Periodic minorants for the fluxonium potential 0.5φ² + 16 cos φ + 8 cos 2φ

A Josephson junction shunted by an inductor, at half a flux quantum, has H = 4n² + V in units of its charging energy, with V = 0.5φ² + 16 cos φ + 8 cos 2φ. Here n = −i d/dφ, and φ runs over the whole line. Bound the two lowest levels, E₀ and E₁.

Bounds, including those on π² and E₁ − E₀, are rounded outwards (lower ones down, upper ones up). Gaps come from the printed numbers.

Replacing the cosines by −24 leaves an oscillator of frequency √8, so E₀ ≥ −22.59 and E₁ ≥ −19.76. To do better, take a whole number M, put z = cos(φ/M), and keep the first J of the positive terms in φ² = M²[2(1 − z) + (1/3)(1 − z)² + (4/45)(1 − z)³ + …], for |φ| ≤ πM. Neumann cuts at ±πM only lower the levels, so in each parity the lesser of the inner level and the least V outside is a lower bound. With M = 3, V > 20.1 outside, as π² > 9.8, and J = 1 gives V ≥ 256z⁶ − 384z⁴ + 64z³ + 144z² − 57z + 1 inside. The inner problem's lowest even and odd states ψ have the sign of a factor G, so μₜ = ∫zᵗGψ dφ are moments of a positive measure (Handy and Bessis). Write (H − E)Gh(z) = GR, with primes for d/dz. Then ∫GRψ dφ = 0 is their recursion.
For E₀, with G = 1 and μ₀ = 1:
  R = ((4/9)z² − 4/9)h″ + (4/9)zh′ + (256z⁶ − 384z⁴ + 64z³ + 144z² − 57z + 1 − E)h
  256μₜ₊₆ − 384μₜ₊₄ + 64μₜ₊₃ + 144μₜ₊₂ − 57μₜ₊₁ + [(1/9)(4t² + 9) − E]μₜ − (4/9)t(t − 1)μₜ₋₂ = 0
  μ₆ = (−1 + E + 57μ₁ − 144μ₂ − 64μ₃ + 384μ₄)/256
  μ₇ = (−13μ₁ + 9Eμ₁ + 513μ₂ − 1296μ₃ − 576μ₄ + 3456μ₅)/2304
  μ₈ = (−11 + 27E + 1539μ₁ − 3938μ₂ + 18Eμ₂ − 702μ₃ + 7776μ₄ − 1152μ₅)/4608
At E = −5.2,
  h = z⁸ − 2z⁷ + 0.8z⁶ + 0.4z⁵ − 0.17z⁴ − 0.08z³ + 0.036z² + 0.008z + 0.0074
  h′ = 8z⁷ − 14z⁶ + 4.8z⁵ + 2z⁴ − 0.68z³ − 0.24z² + 0.072z + 0.008
  h″ = 56z⁶ − 84z⁵ + 24z⁴ + 8z³ − 2.04z² − 0.48z + 0.072
  R = 256z¹⁴ − 512z¹³ − 179.2z¹² + 934.4z¹¹ − 334.72z¹⁰ − 467.88z⁹ + (409433/1125)z⁸ − (24826/1125)z⁷ − (401954/5625)z⁶ + (187469/4500)z⁵ − (124091/22500)z⁴ − (53977/11250)z³ + (6763/3750)z² − (6989/45000)z + 0.01388
R is positive for −1 < z < 1, with minimum 0.0011 at z ≈ 0.463. As h > 0 too, the local energy E + R/h exceeds E, and E₀ > −5.2 (Barta).
For E₁, with G = sin(φ/6) and μ₀ = 1:
  R = ((4/9)z² − 4/9)h″ + ((8/9)z + 4/9)h′ + (256z⁶ − 384z⁴ + 64z³ + 144z² − 57z + 10/9 − E)h
  256μₜ₊₆ − 384μₜ₊₄ + 64μₜ₊₃ + 144μₜ₊₂ − 57μₜ₊₁ + [(2/9)(2t² + 2t + 5) − E]μₜ + (4/9)tμₜ₋₁ − (4/9)t(t − 1)μₜ₋₂ = 0
  μ₆ = (−10 + 9E + 513μ₁ − 1296μ₂ − 576μ₃ + 3456μ₄)/2304
  μ₇ = (−4 − 18μ₁ + 9Eμ₁ + 513μ₂ − 1296μ₃ − 576μ₄ + 3456μ₅)/2304
  μ₈ = (−14 + 27E + 1523μ₁ − 3956μ₂ + 18Eμ₂ − 702μ₃ + 7776μ₄ − 1152μ₅)/4608
At E = −6,
  h = −z⁸ − 40z⁶ + 60z⁴ − 20z³ − z² + 4z + 1.7
  h′ = −8z⁷ − 240z⁵ + 240z³ − 60z² − 2z + 4
  h″ = −56z⁶ − 1200z⁴ + 720z² − 120z − 2
  R = −256z¹⁴ − 9856z¹² − 64z¹¹ + 30576z¹⁰ − 7623z⁹ − (261856/9)z⁸ + (133384/9)z⁷ + (322784/45)z⁶ − (24020/3)z⁵ + (31388/15)z⁴ + (26981/45)z³ − (15284/45)z² − (1121/90)z + 664/45
R is positive for −1 < z < 1, with minimum 0.22 at z ≈ 0.345. Also h > 0, so E₁ > −6.

The table has the best bounds found for other M and J too, each with an exactly checked h. Diagonalization guides the choice of M, E and the highest moment, and the times leave out the lower orders run first. The gap is from E₀'s lower bound to its best upper bound, which is given below, relative to E₁ − E₀ ≈ 0.0176.

M | J | highest moment in either parity | E₀ ≥ | E₁ ≥ | gap | seconds
3 | 1 | 32 | −4.33 | −4.32 | 15 | 0.9
3 | 2 | 32 | −4.102 | −4.085 | 2.2 | 1
4 | 1 | 40 | −4.22 | −4.20 | 8.9 | 2
4 | 3 | 48 | −4.0651 | −4.0475 | 0.094 | 4
5 | 4 | 56 | −4.063491 | −4.045896 | 0.0027 | 9
6 | 8 | 64 | −4.0634458 | −4.0458501 | 8.5×10⁻⁵ | 16

For M = 4 and J = 3 the potential is (46080z⁸ − 92160z⁶ + 63360z⁴ − 32z³ − 17064z² − 1056z + 1952)/45. Moments up to z⁸, z¹², z¹⁶, z²⁰, z²⁴, z³², z⁴⁰ and z⁴⁸ give E₀ ≥ −10.0, −7.9, −5.4, −4.33, −4.161, −4.0672, −4.0651 and −4.0651.

From above, a Gaussian of variance v, and φ times it, have the energies
  1/v + 0.5v + 16 exp(−0.5v) + 8 exp(−2v)
  3/v + 1.5v + 16(1 − v) exp(−0.5v) + 8(1 − 4v) exp(−2v)

oscillator states of each parity | v | E₀ ≤ | E₁ ≤
1 | 3 | 5.43 | −1.85
4 | 1 | −3.91 | −3.986
12 | 0.4 | −4.063433 | −4.0458419
45 | 0.6 | −4.0634443 | −4.0458490

So the best bounds put the transition energy E₁ − E₀ in [0.0175942, 0.0175968].